Choosing moments to bound the energy of a C₁₂H₁₂ non-Kekulé diradical with one square in the Pariser–Parr–Pople model

The molecule is C₁₂H₁₂, with the SMILES [CH2]C([CH2])=CC1=CC(C=CC=C)=C1. Its 12 carbons, numbered in that order, have one π orbital each, and the 12 bonds are 1–2–3, 4–5–…–11, 2–4, 5–12 and 7–12. The Hamiltonian is H = −t Σ hᵢⱼ + U Σ nᵢ↑nᵢ↓ + Σ Vᵢⱼ(nᵢ − 1)(nⱼ − 1), where hᵢⱼ = Σσ (c†ᵢσ cⱼσ + h.c.) hops along a bond. Here t = 2.4 eV and U = 11.26 eV. The geometry is idealized as flat, with bonds of 1.4 Å, regular rings, radial bonds from the rings and 120° angles in the chains; 1–2–4–5, 2–4–5–6, 12–7–8–9, 7–8–9–10 and 8–9–10–11 are trans. The last sum has each pair of atoms once. At r Å apart, Vᵢⱼ is Ohno's form U/√(1 + (Ur/14.4)²) rounded to 0.01 eV, which at the shortest distances gives 7.59 eV at 1.40 Å, 6.11 eV at 1.98 Å and 5.25 eV at 2.425 Å.

E₀ is the lowest energy of this finite lattice model with 12 π electrons. Which of 10 families of constraints raise a lower bound on it most cheaply?

Bounds are rounded outwards (lower ones down, upper ones up), and in the table of candidates, shares between 1.5% and 2% are rounded down. Unless stated otherwise, gaps and percentages come from the printed numbers.

The Hückel levels are ±5.562, ±4.320, ±3.747, ±2.199, ±0.804 and 0 (twice) eV, so 12 free electrons leave an open shell, with two in the two orbitals at 0 eV, at a total of −33.26 eV. With the interaction, the best determinant found, with Sᶻ = 1, gives E₀ ≤ −22.308 eV, and a Lanczos vector of spin 1 over 853,776 determinants gives E₀ ≤ −23.605 eV. Their difference, 1.297 eV, serves as the correlation energy.

A ground state makes the matrix ⟨A†B⟩ positive semidefinite for A, B in any list of operators, and has ⟨A†(Σnᵢ − 12)⟩ = 0, so the least ⟨H⟩ under these conditions is a lower bound. The first list has 1, cᵢσ, nᵢ, nᵢ↑nᵢ↓, cᵢ↑cᵢ↓, the spins Sᵢ and their adjoints. Averaging over spin rotations and particle–hole conjugation leaves 311 unknown moments, and the bound is −33.265 eV, which up to rounding is no better than dropping the interaction. No state has the optimal moments found. They make atom 2 empty, single and double with probabilities p₀ = 0.000, p₁ = 1.000 and p₂ = 0.000, for which Cauchy–Schwarz limits √(⟨h₁₂⟩² + ⟨h₂₃⟩² + ⟨h₂₄⟩²) to √(8p₁)(√p₀ + √p₂) = 0.00, yet they have √(1.273² + 1.273² + 0.854²) = 1.99.

At atom 2 the equations of motion are
  [c₂↑, H] = −2.4c₁↑ − 2.4c₃↑ − 2.4c₄↑ + 11.26n₂↓c₂↑ + φc₂↑,
  [n₂↓c₂↑, H] = 11.26n₂↓c₂↑ + φn₂↓c₂↑ − 2.4(n₂↓c₁↑ − S⁻₂c₁↓ + c†₁↓c₂↑c₂↓) − 2.4(n₂↓c₃↑ − S⁻₂c₃↓ + c†₃↓c₂↑c₂↓) − 2.4(n₂↓c₄↑ − S⁻₂c₄↓ + c†₄↓c₂↑c₂↓),
where φ = 7.59(n₁ − 1) + 7.59(n₃ − 1) + 7.59(n₄ − 1) + 5.25(n₅ − 1) + … is the potential of the other atoms.
They suggest some of these 10 candidates, each taken together with adjoints, spin-rotated images and i ↔ j:
- Hubbard operators: nᵢ↓cᵢ↑ on the 12 atoms
- bond hops: c†ᵢσ cⱼσ′ on the 12 bonds
- spin-dressed electrons: Sᶻᵢcⱼ↑ + S⁻ᵢcⱼ↓ on the 12 bonds
- charge-dressed electrons: nᵢcⱼ↑ on the 12 bonds
- pair-dressed holes: c†ⱼ↓cᵢ↑cᵢ↓ on the 12 bonds
- electron triples: cᵢ↑cᵢ↓cⱼ↑ on the 12 bonds
- spin-dressed Hubbard operators: Sᶻᵢ(nⱼ↓ − ½)cⱼ↑ + S⁻ᵢ(nⱼ↑ − ½)cⱼ↓ on the 12 bonds
- distant charge dressings: nᵢcₖ↑ on the 13 pairs i, k two bonds apart
- distant pair dressings: c†ₖ↓cᵢ↑cᵢ↓ on the 13 pairs i, k two bonds apart
- three-site density matrices: ρ ⪰ 0 on the 15 connected triples

Each round tries every candidate left. The table gives the share of the remaining gap that it closes, and in brackets the moments that it adds. Of those that close at least 2% and a third of the round's largest share, the best per added moment is kept. A row ends when its family is kept. We stop after six rounds. Figures for sets whose bounds aren't printed use unrounded values.

candidate | round 1 | round 2 | round 3 | round 4 | round 5 | round 6
Hubbard operators | 53% (97)
bond hops | 72% (367) | 51% (367)
spin-dressed electrons | 0% (249) | 15% (357) | 28% (342) | 31% (282)
charge-dressed electrons | 38% (249) | 40% (357) | 22% (342) | 15% (282) | 23% (486)
pair-dressed holes | 28% (222) | 1.7% (342) | 7% (312) | 2% (282) | 11% (486) | 12% (690)
electron triples | 0% (159) | 5% (147) | 6% (132) | 1.7% (102) | 1% (102) | 0.2% (102)
spin-dressed Hubbard operators | 0% (279) | 1% (357) | 2% (357) | 7% (282) | 9% (486) | 6% (690)
distant charge dressings | 0% (264) | 33% (384) | 21% (384) | 12% (354) | 18% (584) | 24% (775)
distant pair dressings | 0% (284) | 14% (404) | 8% (404) | 5% (374) | 11% (604) | 13% (812)
three-site density matrices | 52% (548) | 33% (510) | 40% (435)

round | added | moments | largest block | seconds for the kept set | E₀ ≥ | gap/correlation energy
1 | Hubbard operators | 408 | 24 | 0.1 | −28.169 | 352%
2 | bond hops | 775 | 25 | 0.8 | −25.823 | 171%
3 | three-site density matrices | 1210 | 25 | 2.6 | −24.928 | 102%
4 | spin-dressed electrons | 1492 | 48 | 3.9 | −24.514 | 70%
5 | charge-dressed electrons | 1978 | 72 | 7.6 | −24.303 | 54%
6 | distant charge dressings | 2753 | 98 | 17 | −24.134 | 41%

The distant charge dressings work together with the Hubbard operators: they raise the bound by under 0.001 eV in round 1, but by 1.486 eV in round 2. Once the Hubbard operators are in, the gain from pair-dressed holes falls from 2.690 eV to 0.080 eV. Leaving one family out of the final set multiplies its gap by 1.54 (Hubbard operators), 1.69 (bond hops), 1.31 (three-site density matrices), 1.72 (spin-dressed electrons), 1.40 (charge-dressed electrons) and 1.32 (distant charge dressings).

Here are some uncertified moments of the optima found, beside the trial state's. Some spin correlations are left out.

moment | round 1 | round 2 | round 6 | trial state
⟨n₁↑n₁↓⟩ | 0.071 | 0.094 | 0.100 | 0.104
⟨n₂↑n₂↓⟩ | 0.209 | 0.204 | 0.201 | 0.202
⟨n₃↑n₃↓⟩ | 0.085 | 0.095 | 0.107 | 0.109
⟨n₄↑n₄↓⟩ | 0.167 | 0.154 | 0.164 | 0.167
⟨n₅↑n₅↓⟩ | 0.203 | 0.193 | 0.194 | 0.191
⟨h₁₂⟩ | 1.177 | 1.217 | 1.175 | 1.197
⟨h₂₃⟩ | 1.231 | 1.215 | 1.190 | 1.220
⟨h₂₄⟩ | 0.940 | 0.911 | 0.847 | 0.764
⟨h₄₅⟩ | 1.325 | 1.296 | 1.367 | 1.429
⟨h₅₆⟩ | 0.882 | 0.896 | 0.782 | 0.734
⟨S₁·S₂⟩ | – | – | −0.241 | −0.246
⟨S₂·S₃⟩ | – | – | −0.242 | −0.251
⟨S₂·S₄⟩ | – | – | −0.128 | −0.097
⟨S₄·S₅⟩ | – | – | −0.301 | −0.318

The mean occupations per one-electron orbital, each rounded on its own, are:

level | round 1 | round 2 | round 6 | trial state
−5.562 | 1.997 | 1.992 | 1.975 | 1.971
−4.320 | 1.990 | 1.986 | 1.961 | 1.956
−3.747 | 1.986 | 1.975 | 1.953 | 1.945
−2.199 | 1.964 | 1.944 | 1.902 | 1.879
−0.804 | 1.694 | 1.736 | 1.678 | 1.736
0.000 | 1.000 | 1.000 | 1.000 | 1.000
0.804 | 0.306 | 0.264 | 0.322 | 0.264
2.199 | 0.036 | 0.057 | 0.098 | 0.121
3.747 | 0.014 | 0.025 | 0.047 | 0.055
4.320 | 0.010 | 0.014 | 0.039 | 0.044
5.562 | 0.003 | 0.008 | 0.025 | 0.029

With the multipliers checked in interval arithmetic, the families kept give −24.134 ≤ E₀ ≤ −23.605 eV. For the plain Hubbard model on the same graph, in units of t, here is the bracket with the first list and Hubbard operators, and the share of it that one more family closes.

model | Hubbard, U = 1t | Hubbard, U = 2t | Hubbard, U = 4t
E₀ ≤ | −11.347 | −9.298 | −6.458
E₀ ≥ | −11.695 | −10.049 | −7.697
bond hops | 0.3% | 4% | 7%
spin-dressed electrons | 61% | 60% | 58%
charge-dressed electrons | 11% | 14% | 17%
pair-dressed holes | 8% | 7% | 6%
electron triples | 0% | 0% | 0%
spin-dressed Hubbard operators | 11% | 16% | 25%
distant charge dressings | 24% | 15% | 8%
distant pair dressings | 17% | 9% | 4%
three-site density matrices | 41% | 37% | 39%